Effective mass along ∇y from the ground state's density, in a centred rectangular lattice with plane group cm

In the infinite continuum, H = −∇² + (∇²√ρ)/√ρ has ground state √ρ, where

ρ = 1 + 0.35 C₁ + 0.5 C₂
C₁ = cos x sin y
C₂ = sin 2y

The coordinates are the phases of the reciprocal basis vectors, in which ∇² = ∂x² + 2∂y². For small k along ∇y the lowest band is φ|k|². Bound φ = m/m*, which is also a mean-field condensate's superfluid fraction at this density.

Bounds are rounded outwards (lower ones down, upper ones up). Percentages come from the printed numbers.

For periodic u, the state √ρ exp(iκ(y + u)) has energy κ²J, where J = ⟨ρ|∇(y + u)|²⟩ is a mean over the cell. The best u is exact to order κ², so φ = min J/2. Subdividing the cell proves 0.23 ≤ ρ ≤ 1.77, so φ ≥ 0.23. By Cauchy–Schwarz, any conserved current also gives a lower bound. A uniform one gives φ ≥ 1/⟨1/ρ⟩ ≥ 0.80, and straight streamlines (Leggett) the mean of each line's harmonic mean, φ ≥ 0.80. At fixed y, ρ averages to 1 + 0.5 sin 2y, so the best u(y) gives the harmonic mean of that, φ ≤ 0.87.

Any u has a residual r = ∇·ρ∇(y + u), and correcting it would lower J by exactly ⟨r (−∇·ρ∇)⁻¹ r⟩. Replacing ρ there by its extremes puts the minimum between J − R/0.23 and J − R/1.77, where R = ⟨r (−∇²)⁻¹ r⟩. These seven waves are needed, with −∇²f = tf:

wave | t | mean square
f₁ = cos x cos y | 3 | 1/4
f₂ = cos 2y | 8 | 1/2
f₃ = cos x sin y | 3 | 1/4
f₄ = sin 2y | 8 | 1/2
f₅ = cos 2x sin 2y | 12 | 1/4
f₆ = cos x sin 3y | 19 | 1/4
f₇ = sin 4y | 32 | 1/2

∇y·∇C₁ = 2 f₁ and ∇y·∇C₂ = 4 f₂. So u = 0 has r = 0.7 f₁ + 2 f₂ and R = 0.7²×(1/4)/3 + 2²×(1/2)/8 ≈ 0.2908, giving 0.36 ≤ φ ≤ 0.92, which gains nothing from below. Next vary u in f₁ and f₂.

−∇·(C₁∇f₁) = f₄ + (3/2) f₅
−∇·(C₂∇f₁) = −(1/2) f₃ + (7/2) f₆
−∇·(C₁∇f₂) = −2 f₃ + 6 f₆
−∇·(C₂∇f₂) = 8 f₇

With coefficients c₁ and c₂, J = 2 − 0.35 c₁ − 2 c₂ + 0.75 c₁² + 4 c₂². Near its minimum, u = 0.23 f₁ + 0.25 f₂ has J ≈ 1.7092 and
r = 0.01 f₁ + 0.2325 f₃ − 0.0805 f₄ − 0.12075 f₅ − 0.9275 f₆ − f₇.
Then R ≈ 0.0322 (its largest parts being 49% from f₇, 35% from f₆ and 14% from f₃), so 0.784 ≤ φ ≤ 0.846. The best u has the symmetry of ∇y·∇ρ, and all such waves up to a cutoff give:

symmetrized waves in u | J/2 ≤ | φ ≥ | φ ≤ | width/(1 − φ) | time
5 with t ≤ 8 | 0.853 | 0.789 | 0.844 | 33% | 0.8 ms
14 with t ≤ 24 | 0.846 | 0.803 | 0.840 | 22% | 0.7 ms
33 with t ≤ 51 | 0.8339 | 0.8295 | 0.8333 | 2.3% | 1 ms
75 with t ≤ 131 | 0.83250 | 0.83226 | 0.83247 | 0.13% | 1 ms
170 with t ≤ 291 | 0.8324145 | 0.8324084 | 0.8324138 | 0.0032% | 3 ms
376 with t ≤ 659 | 0.83241236 | 0.83241233 | 0.83241236 | 1.8×10⁻⁵% | 7 ms

So 1.20132766 ≤ m*/m ≤ 1.20132772. Second order in ρ − 1 gives 1 − 0.2908/2, which is provably too high, by about 13% of 1 − φ. Along ∇x, φ lies in [0.988, 0.989], so that direction is lighter.

Changing the modulation gives:

ρ | second order | certified φ
1 + 0.175 C₁ + 0.25 C₂ | 0.964 | [0.962, 0.963]
1 + 0.5 C₂ | 0.875 | [0.866, 0.867]
1 + 0.35 C₁ | 0.980 | [0.979, 0.980]